Lower bounds from spin-reflection positivity for a 16-site piece of the square lattice in the attractive Hubbard model

The sites, with one orbital each, lie on a square grid:

 1   2
 3   4   5   6   7   8   9
        10  11  12  13  14
                15  16

The 21 nearest-neighbour bonds are 1–2, 3–4–…–9, 10–11–12–13–14, 15–16, 1–3, 2–4, 5–10, 6–11, 7–12, 8–13, 9–14, 12–15 and 13–16. The Hamiltonian is H = −t Σ hᵢⱼ + U Σ nᵢ↑nᵢ↓, where hᵢⱼ = Σσ (c†ᵢσ cⱼσ + h.c.) hops along a bond. Here t = 1 and U = −4, so energies are in units of t.

E(N) is the lowest energy of this finite lattice model with N electrons. We certify E(4) and its even neighbours.

Bounds are rounded outwards (lower ones down, upper ones up), unless marked ≈. Differences and percentages come from the printed numbers, and errors marked < are rounded up.

Every multiplet of 4 electrons has a state with two of each spin. Its amplitudes form a 120×120 matrix W, indexed by the up and down occupations a and b. H acts as L(W) = TW + WT + D∘W, where T is the one-body operator for two spinless fermions, ∘ multiplies entries and D(a, b) = −4a·b. So D is minus a Gram matrix.

Replacing a Hermitian W by |W| can't raise that term and changes no other, so some lowest state has W₀ ⪰ 0 (Lieb). If W ≻ 0 and L(W) ⪰ eW, then E(4) tr(W₀W) = tr(W₀L(W)) ≥ e tr(W₀W). This matrix form of Barta's bound needs only 120×120 factorizations for 14,400 amplitudes. The one-electron levels are ±2.928, ±2.315, ±1.910, ±1.438, ±1.016, ±0.565 and 0 (four times). W = 1 has L(W) = 2T − 8, so the lowest two give e ≈ 2×(−5.243) − 8 = −18.486. The best determinant found gives −11.99276 and a converged Lanczos vector −13.08017. Errors below are measured from the latter, as shares of the correlation energy between the two, 1.08741.

The matrix exp(−βT) is a number-projected BCS state, and multiplying its entries by exp(−gD), a Gutzwiller factor, keeps it positive. With tr W² = 1 and δ = 10⁻⁷ added to the diagonal, the largest e and the Rayleigh quotient bracket E(4) (a dash is below −100):

β | g = 0 | g = 0.05 | g = 0.1 | g = 0.2 | g = 0.3
0.3 | [−14.7, −11.7] | [−15.1, −11.4] | [−15.5, −11.0] | [−16.2, −10.2] | [−16.8, −9.5]
0.5 | [−33, −12.40] | [−13.97, −12.33] | [−14.4, −12.08] | [−15.2, −11.2] | [−15.9, −10.4]
0.7 | [−90, −12.46] | [−21.4, −12.64] | [−13.73, −12.59] | [−14.5, −11.9] | [−15.2, −11.0]
1.5 | [–, −12.0] | [−36, −12.49] | [−19.9, −12.79] | [−14.4, −12.82] | [−14.3, −12.16]
3 | [–, −11.8] | [−45, −12.25] | [−27, −12.59] | [−19.4, −12.82] | [−17.5, −12.38]
10 | [–, −11.6] | [−70, −12.0] | [−55, −12.39] | [−69, −12.66] | [−90, −12.32]

The best lower bound here, at β = 0.7 and g = 0.1, errs by 60%, and the best upper bound, at β = 3 and g = 0.2, by 24%. The latter state's own lower bound is worse than that of W = 1. Lanczos vectors grown from W = 1 needn't be positive, so δ is tuned for their lower bounds.

steps | least eigenvalue of W | δ | E(4) ≥ | error | E(4) ≤ | error
4 | −0.02 | 0.1 | −14.59 | 139% | −12.448 | 58%
8 | −0.02 | 0.03 | −14.75 | 154% | −13.010 | 6.5%
12 | −2×10⁻⁴ | 0.01 | −14.10 | 94% | −13.0724 | 0.71%
16 | −0.001 | 0.003 | −13.61 | 49% | −13.07946 | 0.065%
24 | −2×10⁻⁵ | 0.001 | −13.180 | 9.2% | −13.08011 | 0.0055%
32 | 3×10⁻⁵ | 3×10⁻⁵ | −13.092 | 1.1% | −13.08017 | <0.0010%

After 83 Lanczos steps, W's eigenvalues begin 0.783, 0.359, 0.211, 0.189 and 0.169. With δ = 10⁻⁷ it proves −13.08019 ≤ E(4) ≤ −13.08017, in 0.06 s. Other sectors go the same way.

N | size of W | free electrons | E(N) ≥ | E(N) ≤ | E(N) − E(N − 2)
2 | 16 | −5.856 | −6.9078 | −6.9077 | –
4 | 120 | −10.486 | −13.0802 | −13.0801 | [−6.1725, −6.1723]
6 | 560 | −14.306 | −18.9162 | −18.9161 | [−5.8361, −5.8359]

So at N = 4 the next pair costs 0.3362 to 0.3366 more than the last, against 0.810 for free electrons.